Glauber dynamics of the Ising model with mixed couplings in a field on the breathing pyrochlore lattice

Every site of the breathing pyrochlore lattice (each site has 3 up-tetrahedron bonds and 3 down-tetrahedron bonds) has a spin + or −. A configuration's weight has a factor 3/2 per up-tetrahedron bond with equal spins, 5/6 per down-tetrahedron bond with equal spins and 2 per +. At rate 1 each site is redrawn given the rest. Bound the generator's least nonzero decay rate Δ, for all large periodic systems whose sides are multiples of 6 cells.

All bounds and ranges are rounded outwards (lower limits down, upper ones up). The percentage width comes from the printed bounds.

Dobrushin's bound. A one-site difference between two coupled copies heals at rate 1. It spreads to a neighbour no faster than its influence, the total variation by which it changes that neighbour's law. So Δ ≥ 1 − Σ influence. Throughout, outside neighbours are treated as independent, even if shared or adjacent, which only adds cases. A site's law, as one neighbour (the partner) changes, with one row for each value of its odds:
other neighbours | odds +:− without the partner | P(+) if the partner is +, − | influence (decimals rounded up)
up-tetrahedron bond (largest only):
up-tetrahedron ++, down-tetrahedron +++ | 125:48 | 125/157, 125/197 | 0.1617
up-tetrahedron +−, down-tetrahedron +++ | 125:108 | 125/197, 125/287 | 0.1990
up-tetrahedron +−, down-tetrahedron ++− | 5:3 | 5/7, 10/19 | 25/133
up-tetrahedron +−, down-tetrahedron +−− | 12:5 | 18/23, 8/13 | 50/299
up-tetrahedron −−, down-tetrahedron +++ | 125:243 | 125/287, 250/979 | 0.1802
up-tetrahedron −−, down-tetrahedron ++− | 20:27 | 10/19, 40/121 | 450/2299
up-tetrahedron −−, down-tetrahedron +−− | 16:15 | 8/13, 32/77 | 200/1001
up-tetrahedron −−, down-tetrahedron −−− | 192:125 | 288/413, 128/253 | 0.1915
down-tetrahedron bond (largest only):
up-tetrahedron ++−, down-tetrahedron ++ | 25:12 | 125/197, 5/7 | 110/1379
up-tetrahedron ++−, down-tetrahedron +− | 3:1 | 5/7, 18/23 | 11/161
up-tetrahedron +−−, down-tetrahedron ++ | 25:27 | 125/287, 10/19 | 495/5453
up-tetrahedron +−−, down-tetrahedron +− | 4:3 | 10/19, 8/13 | 22/247
up-tetrahedron +−−, down-tetrahedron −− | 48:25 | 8/13, 288/413 | 440/5369
up-tetrahedron −−−, down-tetrahedron ++ | 100:243 | 250/979, 40/121 | 810/10769
up-tetrahedron −−−, down-tetrahedron +− | 16:27 | 40/121, 32/77 | 72/847
up-tetrahedron −−−, down-tetrahedron −− | 64:75 | 32/77, 128/253 | 160/1771
With the largest influences rounded up, 1 − (3·0.1999 + 3·0.0908) gives Δ ≥ 0.1279.

Pairs. Minus the generator is a sum H of projectors hₓ = 1 − (conditional average over site x), which commute unless adjacent, so H² ≥ H + Σ{h,h′} over bonds. Also {h,h′} ≥ −c(h + h′), with c the two sites' maximal correlation given the rest. The largest distinct values:
bond | their odds without each other | joint weights | c²
up-tetrahedron | 16:15, 16:15 | [[256,160], [160,225]] | 32000²/(416·385·416·385) = 40000/1002001
down-tetrahedron | 25:27, 25:27 | [[625,810], [810,729]] | 200475²/(1435·1539·1435·1539) = 0.00824
So the largest c on each bond equals the largest influence, and this gains nothing on Dobrushin.

The coefficient of h may depend on the other sites, which h leaves alone. An exact check shows {h,h′} + ah + a′h′ ≥ 0 with these a, listed by the site's odds without its partner, for partner +, −:
up-tetrahedron bond: 125:48 → 0.21, 0.1; 972:125 → 0.19, 0.02; 125:108 → 0.24, 0.17; 432:125 → 0.22, 0.07; 125:243 → 0.25, 0.21; 192:125 → 0.24, 0.14; 15:4 → 0.2, 0.07; 27:5 → 0.19, 0.05; 20:27 → 0.25, 0.19; 16:15 → 0.25, 0.17; 5:3 → 0.23, 0.14; 12:5 → 0.22, 0.11
down-tetrahedron bond: 75:16 → 0.05, 0.1; 243:25 → 0.03, 0.07; 108:25 → 0.05, 0.11; 100:243 → 0.05, 0.09; 27:4 → 0.04, 0.08; 48:25 → 0.06, 0.13; 64:75 → 0.06, 0.12; 25:12 → 0.07, 0.13; 25:27 → 0.06, 0.12; 3:1 → 0.06, 0.12; 4:3 → 0.07, 0.13; 16:27 → 0.06, 0.11
Over its bonds, a site's a add up, for example, to 3·0.2 + 0.1 + 2·0.04 = 0.78 amid up-tetrahedron +++, down-tetrahedron ++−; 0.1 + 2·0.24 + 3·0.07 = 0.79 amid up-tetrahedron ++−, down-tetrahedron +++; 0.07 + 2·0.23 + 0.13 + 2·0.06 = 0.78 amid up-tetrahedron ++−, down-tetrahedron ++−; 0.05 + 2·0.22 + 0.05 + 2·0.12 = 0.78 amid up-tetrahedron ++−, down-tetrahedron +−−; 2·0.17 + 0.25 + 3·0.06 = 0.77 amid up-tetrahedron +−−, down-tetrahedron +++; 0.25 + 2·0.14 + 0.12 + 2·0.07 = 0.79 amid up-tetrahedron +−−, down-tetrahedron ++−; 0.25 + 2·0.11 + 0.06 + 2·0.13 = 0.79 amid up-tetrahedron +−−, down-tetrahedron +−−. The largest possible sum is 0.79, so Δ ≥ 0.21.

Clusters. A semidefinite program shares the products in H² among the bonds and the connected sets of k sites, so that each set's Σb{h,h′} + Σah is ≥ 0 for every boundary. Then Δ ≥ 1 − Σa, summed over the sets that contain a site.
k | shapes | boundary cases | Δ ≥ (each a constant) | Δ ≥ (each a depends on the neighbours) | unknowns in the latter | seconds
2 | 2 | 156 | 0.128 | 0.245 | 48 | 0.1
3 | 3 | 1692 | 0.289 | 0.368 | 185 | 4
Without the positive products of non-neighbours, k = 3 gives 0.368.

Upper bound. Δ ≤ ⟨H²⟩/⟨H⟩ for any test function. Take Σεₓuₓ, with u = 1, −1 on +, − and ε having phases in multiples of π/3 whose differences have mean cosine 1 on up-tetrahedron bonds and −1/3 on down-tetrahedron bonds (averaging over the pattern's symmetric images gives every such bond that mean). With dₓ = hₓuₓ, the ratio is 1 + 2Σ_bonds Re(ε*ε′)⟨dd′⟩/Σ_sites |ε|²⟨d²⟩. Each average lies between its extremes over all boundary conditions of a surrounding patch:
patch | ⟨d²⟩ | ⟨dd′⟩ up-tetrahedron | ⟨dd′⟩ down-tetrahedron | Δ ≤
10 sites (0.03 s) | 0.52 to 0.791 | −0.14 to −0.068 | 0.026 to 0.0559 | 0.710
14 sites (0.05 s) | 0.543 to 0.783 | −0.137 to −0.074 | 0.0269 to 0.0552 | 0.683
20 sites (0.7 s) | 0.596 to 0.771 | −0.135 to −0.083 | 0.0288 to 0.054 | 0.640
Per cell, the last is 1 + (−12·0.083 − 4·0.0288)/(4·0.771). So 0.368 ≤ Δ ≤ 0.640, a width of 43% of the upper bound.